22 strictly correlated electrons in a harmonic dot

In the continuous plane, 22 electrons have the angle-averaged density ρ of oscillator orbitals of unit length. By radial nodes and angular momentum, the occupations are 1 in (0, 0), 2 in (0, 1), 2 in (0, 2), 1 in (1, 0), 2 in (0, 3), 2 in (1, 1), 2 in (0, 4), 2 in (1, 2), 1 in (2, 0), 2 in (0, 5), 2 in (1, 3), 2 in (2, 1) and 1 in (0, 6). Pairs at distance d repel with w = 1/√(d² + 1). V is the least mean repulsion of any plan, a joint distribution of the 22 positions with density ρ.

Bounds on V are rounded outwards (lower ones down, upper ones up), and percentages come from the printed numbers.

A first bound uses only ∫r²ρ = 1·1 + 2·2 + 2·3 + 1·3 + 2·4 + 2·4 + 2·5 + 2·5 + 1·5 + 2·6 + 2·6 + 2·6 + 1·7 = 98. As Σ_{i<j} d² = 22Σ|r_i|² − |Σr_i|², the mean d² of the 231 pairs is at most (2/21)·98 ≈ 9.33, and since w is falling and convex in d², V is at least 231 times w at that d²: V ≥ 71.8.

Upper bounds. The mean number N(r) within r is 1, 2, … at r = 0.557, 0.790, 0.979, 1.14, 1.28, 1.41, 1.54, 1.65, 1.77, 1.88, 1.99, 2.10, 2.20, 2.31, 2.41, 2.51, 2.62, 2.73, 2.86, 3.01, 3.23. Cut ρ into 2200 thin annuli of equal weight, deal them into 100 equally likely configurations, optimize each one's angles and rotate it at random. Placing electrons at N(r) = t, 1 + t, 2 + t, … for 0 < t < 1 gives V ≤ 88.9805, the zigzag t, 2 − t, 2 + t, 4 − t, 4 + t, … gives 88.9622, and annealing the deal gives 88.9401 (13 s).

Lower bounds. Suppose w ≥ g = u(r) + u(r′) + Σ_{l≤L} K_l(r, r′) cos lθ at all radii and mutual angles θ, where each kernel K_l is positive semidefinite. Summed over all pairs and self-pairs, its term is a sum of squared multipole moments, which average at least those of ρ (zero for l > 0). So V ≥ 21∫ρu + ½∬ρρK₀ − ½Σ∫ρK_l(r, r). A semidefinite program finds g in 22 radial splines, and interval arithmetic checks it everywhere, lowering it slightly where needed. Gaps to the best plan are relative to its repulsion:
L | unknowns | V ≥ | gap | time | g at r = r′ = 2
0 | 253 | 62.0652 | 30% | 3 s | 0.243
1 | 506 | 78.7448 | 11% | 5 s | 0.333 + 0.137 cos θ
2 | 759 | 84.6819 | 4.8% | 7 s | 0.378 + 0.198 cos θ + 0.062 cos 2θ
3 | 1012 | 87.0947 | 2.1% | 9 s | 0.402 + 0.229 cos θ + 0.087 cos 2θ + 0.029 cos 3θ
4 | 1265 | 88.1365 | 0.90% | 12 s | 0.416 + 0.248 cos θ + 0.103 cos 2θ + 0.043 cos 3θ + 0.014 cos 4θ
6 | 1771 | 88.7952 | 0.16% | 19 s | 0.428 + 0.266 cos θ + 0.117 cos 2θ + 0.055 cos 3θ + 0.025 cos 4θ + 0.011 cos 5θ + 0.004 cos 6θ
8 | 2277 | 88.9095 | 0.034% | 24 s | 0.432 + 0.273 cos θ + 0.123 cos 2θ + 0.060 cos 3θ + 0.030 cos 4θ + 0.014 cos 5θ + 0.007 cos 6θ + 0.003 cos 7θ + 0.001 cos 8θ
12 | 3289 | 88.9192 | 0.023% | 64 s | 0.434 + 0.275 cos θ + 0.125 cos 2θ + 0.062 cos 3θ + 0.031 cos 4θ + 0.016 cos 5θ + 0.008 cos 6θ + 0.003 cos 7θ + 0.001 cos 8θ + 0.001 cos 9θ
Terms of g under 0.0005 in size are left out.

So 88.9192 ≤ V ≤ 88.9401. What follows is uncertified.

The bound's derivative approximates the Kantorovich potential v = δV/δρ; a trap −v would balance the repulsion. The last three columns are averages over the best plan, for an electron at r and for the count within r:
r | N(r) | ρ | v − v(3.6) | outward force | distance to nearest neighbour | count's variance
0.25 | 0.19 | 1.0 | 4.57 | 0.26 | 1.0 | 0.2
0.43 | 0.59 | 1.0 | 4.51 | 0.43 | 1.0 | 0.2
0.96 | 2.89 | 0.94 | 4.15 | 0.92 | 1.0 | 0.3
1.3 | 5.11 | 0.91 | 3.79 | 1.2 | 1.0 | 0.4
1.6 | 7.55 | 0.85 | 3.39 | 1.4 | 1.0 | 0.7
1.9 | 10.18 | 0.75 | 2.93 | 1.6 | 1.1 | 0.4
2.1 | 12.01 | 0.71 | 2.60 | 1.7 | 1.1 | 0.7
2.4 | 14.91 | 0.65 | 2.05 | 1.9 | 1.2 | 0.8
2.6 | 16.85 | 0.57 | 1.68 | 1.9 | 1.2 | 0.5
2.9 | 19.32 | 0.38 | 1.13 | 1.8 | 1.4 | 0.9
3.4 | 21.46 | 0.098 | 0.295 | 1.5 | 1.6 | 0.2
3.6 | 21.76 | 0.046 | 0 | 1.4 | 1.7 | 0.2

How closely the rounded series for g follow w at r = r′ = 2 (rounded and not yet lowered, they can slightly exceed it):
θ | w | L = 1 | L = 2 | L = 4 | L = 12
15° | 0.886 | 0.465 | 0.623 | 0.782 | 0.869
30° | 0.695 | 0.452 | 0.580 | 0.675 | 0.694
45° | 0.547 | 0.430 | 0.518 | 0.547 | 0.546
60° | 0.447 | 0.402 | 0.446 | 0.439 | 0.448
75° | 0.380 | 0.368 | 0.376 | 0.368 | 0.381
90° | 0.333 | 0.333 | 0.316 | 0.327 | 0.333
105° | 0.301 | 0.298 | 0.273 | 0.300 | 0.300
120° | 0.277 | 0.265 | 0.248 | 0.277 | 0.280
150° | 0.251 | 0.214 | 0.238 | 0.246 | 0.251
180° | 0.243 | 0.196 | 0.242 | 0.242 | 0.242

Each program's dual is a relaxed pair distribution. In any plan 22 + 2⟨Σ_{i<j} cos lθ⟩ is a mean square, but these distributions need to keep it nonnegative only for l ≤ L:
l | L = 1 | L = 2 | L = 4 | L = 12 | plan
1 | 0.1 | 0.2 | 0.1 | 0.2 | 0.1
2 | −433 | 0.6 | 0.8 | 0.4 | 0.2
3 | 84 | −421 | 0.8 | 2.7 | 2.8
4 | 461 | 97 | 3 | 4 | 2.7
5 | −79 | 64 | −363 | 1.8 | 2.5
6 | −392 | 425 | 121 | 9 | 7